The order of levels in a quadratic potential with a 1/r⁴ core in two dimensions

(a) A particle in two dimensions has H = −∇² + V with V = r²/4 + 1/(2r⁴) (ħ²/2m = 1). Let E(n, ℓ) be the level with n radial nodes and angular momentum ℓ ≥ 0. Place E(1, 2) among the nodeless levels E(0, ℓ).
(b) As in (a), with V = 2r² + 1/(2r⁴).

Bounds are rounded outwards (lower ones down, upper ones up). Percentages come from the rounded numbers as printed.

(a) Sector ℓ = 2. Writing ψ = r²e^(2iθ)f(r) makes f a radial function in 6 dimensions, with ∇²f = f″ + 5f′/r and weight r⁵. The isotonic potential V₀ = r²/4 + 61/(225r²) has levels eₙ = (1/2)(4n + 92/15). Since
  r⁴(V − V₀ + 1/25) = r⁴/25 − 61r²/225 + 1/2 = (1/25)(r² − 61/18)² + 329/8100 ≥ 0
min–max gives E(1, 2) ≥ 76/15 − 1/25 = 377/75.

Take φ = r^(1/6) e^(−r²/4) and the orthogonal χ = (r² − 19/3)φ. Matrix elements are taken as (g, Hh) = ∫(g′h′ + Vgh). Averaging over the normalized φ², ⟨rⁿ⁺²⟩/⟨rⁿ⟩ = (3n + 19)/3, so ⟨1/r⁴⟩ = 9/91, ⟨1/r²⟩ = 3/13, ⟨r²⟩ = 19/3, ⟨r⁴⟩ = 475/9 and ⟨r⁶⟩ = 14725/27. Then
  (φ, Hφ) = ⟨r²/2 − 1/6 + 1/(36r²) + 1/(2r⁴)⟩ = 19/6 − 1/6 + 1/156 + 9/182 = 3337/1092
  (φ, Hχ) = ⟨r⁴/2 − 13r²/3 + 17/12 + 35/(108r²) − 19/(6r⁴)⟩ = 475/18 − 247/9 + 17/12 + 35/468 − 57/182 = 67/546
  (χ, Hχ) = ⟨r⁶/2 − 17r⁴/2 + 1423r²/36 − 581/54 − 1691/(324r²) + 361/(18r⁴)⟩ = 14725/54 − 8075/18 + 27037/108 − 581/54 − 1691/1404 + 361/182 = 8119/126
  ‖χ‖² = ⟨r⁴ − 38r²/3 + 361/9⟩ = 475/9 − 722/9 + 361/9 = 38/3
The Ritz values solve (E − 3337/1092)(E − 8119/1596) = 4489/3776136, so E(0, 2) ≤ 84475/20748 − √((1756/1729)² + 4489/3776136) < 3.056 and E(1, 2) ≤ 84475/20748 + √((1756/1729)² + 4489/3776136) < 5.088.

Sector ℓ = 4, where ψ = r⁴f(r) times a harmonic and the weight is r⁹. Take f = φ = e^(−r²/4), so that f′/φ = −r/2. Averaging over the normalized φ², ⟨rⁿ⁺²⟩/⟨rⁿ⟩ = n + 10, so ⟨1/r⁴⟩ = 1/48 and ⟨r²⟩ = 10. Then
  kinetic = ⟨r²/4⟩ = 5/2
  potential = ⟨r²/4 + 1/(2r⁴)⟩ = 5/2 + 1/96 = 241/96
and E(0, 4) ≤ 5/2 + 241/96 = 481/96 < 5.011.

Sector ℓ = 5, where ψ = r⁵f(r) times a harmonic and the weight is r¹¹. Here H ≥ inf U with U = V + div W − W² and div W = W′ + 11W/r. For W = r/2,
  div W = 6 and W² = r²/4
  U = 6 + 1/(2r⁴)
  r⁴(U − 6) = 1/2 ≥ 0
so E(0, 5) ≥ 6.

So E(0, 4) < E(1, 2) < E(0, 5), with 5.026 ≤ E(1, 2) ≤ 5.088, a width of 3.1% of its numerical height above E(0, 2). Numerically (uncertified), E(1, 2) ≈ 5.0822, E(0, 2) ≈ 3.0534, E(0, 4) ≈ 5.0103 and E(0, 5) ≈ 6.0062.

(b) Sector ℓ = 2. Writing ψ = r²e^(2iθ)f(r) makes f a radial function in 6 dimensions, with ∇²f = f″ + 5f′/r and weight r⁵. The isotonic potential V₀ = 19881r²/10000 + 416/(625r²) has levels eₙ = (141/100)(4n + 158/25). Since
  r⁴(V − V₀ + 7/30) = 119r⁶/10000 + 7r⁴/30 − 416r²/625 + 1/2 = (r² − 4/3)²(119r²/10000 + 497/1875) + 113r²/5625 + 971/33750 ≥ 0
min–max gives E(1, 2) ≥ 18189/1250 − 7/30 = 26846/1875.

Take φ = √r·e^(−3r²/4) and the orthogonal χ = (r² − 7/3)φ. Averaging over the normalized φ², ⟨rⁿ⁺²⟩/⟨rⁿ⟩ = (n + 7)/3, so ⟨1/r⁴⟩ = 3/5, ⟨1/r²⟩ = 3/5, ⟨r²⟩ = 7/3, ⟨r⁴⟩ = 7 and ⟨r⁶⟩ = 77/3. Then
  (φ, Hφ) = ⟨17r²/4 − 3/2 + 1/(4r²) + 1/(2r⁴)⟩ = 119/12 − 3/2 + 3/20 + 3/10 = 133/15
  (φ, Hχ) = ⟨17r⁴/4 − 173r²/12 + 19/4 − 1/(12r²) − 7/(6r⁴)⟩ = 119/4 − 1211/36 + 19/4 − 1/20 − 7/10 = 1/9
  (χ, Hχ) = ⟨17r⁶/4 − 82r⁴/3 + 907r²/18 − 27/2 − 35/(36r²) + 49/(18r⁴)⟩ = 1309/12 − 574/3 + 6349/54 − 27/2 − 7/12 + 49/30 = 3088/135
  ‖χ‖² = ⟨r⁴ − 14r²/3 + 49/9⟩ = 7 − 98/9 + 49/9 = 14/9
The Ritz values solve (E − 133/15)(E − 1544/105) = 1/126, so E(0, 2) ≤ 165/14 − √((613/210)² + 1/126) < 8.866 and E(1, 2) ≤ 165/14 + √((613/210)² + 1/126) < 14.707.

Sector ℓ = 4, where ψ = r⁴f(r) times a harmonic and the weight is r⁹. Take f = φ = √r·e^(−3r²/4), so that f′/φ = 1/(2r) − 3r/2. Averaging over the normalized φ², ⟨rⁿ⁺²⟩/⟨rⁿ⟩ = (n + 11)/3, so ⟨1/r⁴⟩ = 1/7, ⟨1/r²⟩ = 1/3 and ⟨r²⟩ = 11/3. Then
  kinetic = ⟨9r²/4 − 3/2 + 1/(4r²)⟩ = 33/4 − 3/2 + 1/12 = 41/6
  potential = ⟨2r² + 1/(2r⁴)⟩ = 22/3 + 1/14 = 311/42
and E(0, 4) ≤ 41/6 + 311/42 = 299/21 < 14.239.

Sector ℓ = 5, where ψ = r⁵f(r) times a harmonic and the weight is r¹¹. Here H ≥ inf U with U = V + div W − W² and div W = W′ + 11W/r. For W = 141r/100,
  div W = 423/25 and W² = 19881r²/10000
  U = 119r²/10000 + 423/25 + 1/(2r⁴)
  r⁴(U − 1699/100) = 119r⁶/10000 − 7r⁴/100 + 1/2 = (r² − 4)²(119r²/10000 + 63/2500) + 7r²/625 + 121/1250 ≥ 0
so E(0, 5) ≥ 1699/100 = 16.99.

So E(0, 4) < E(1, 2) < E(0, 5), with 14.317 ≤ E(1, 2) ≤ 14.707, a width of 6.7% of its numerical height above E(0, 2). Numerically (uncertified), E(1, 2) ≈ 14.6813, E(0, 2) ≈ 8.8558, E(0, 4) ≈ 14.2236 and E(0, 5) ≈ 17.0201.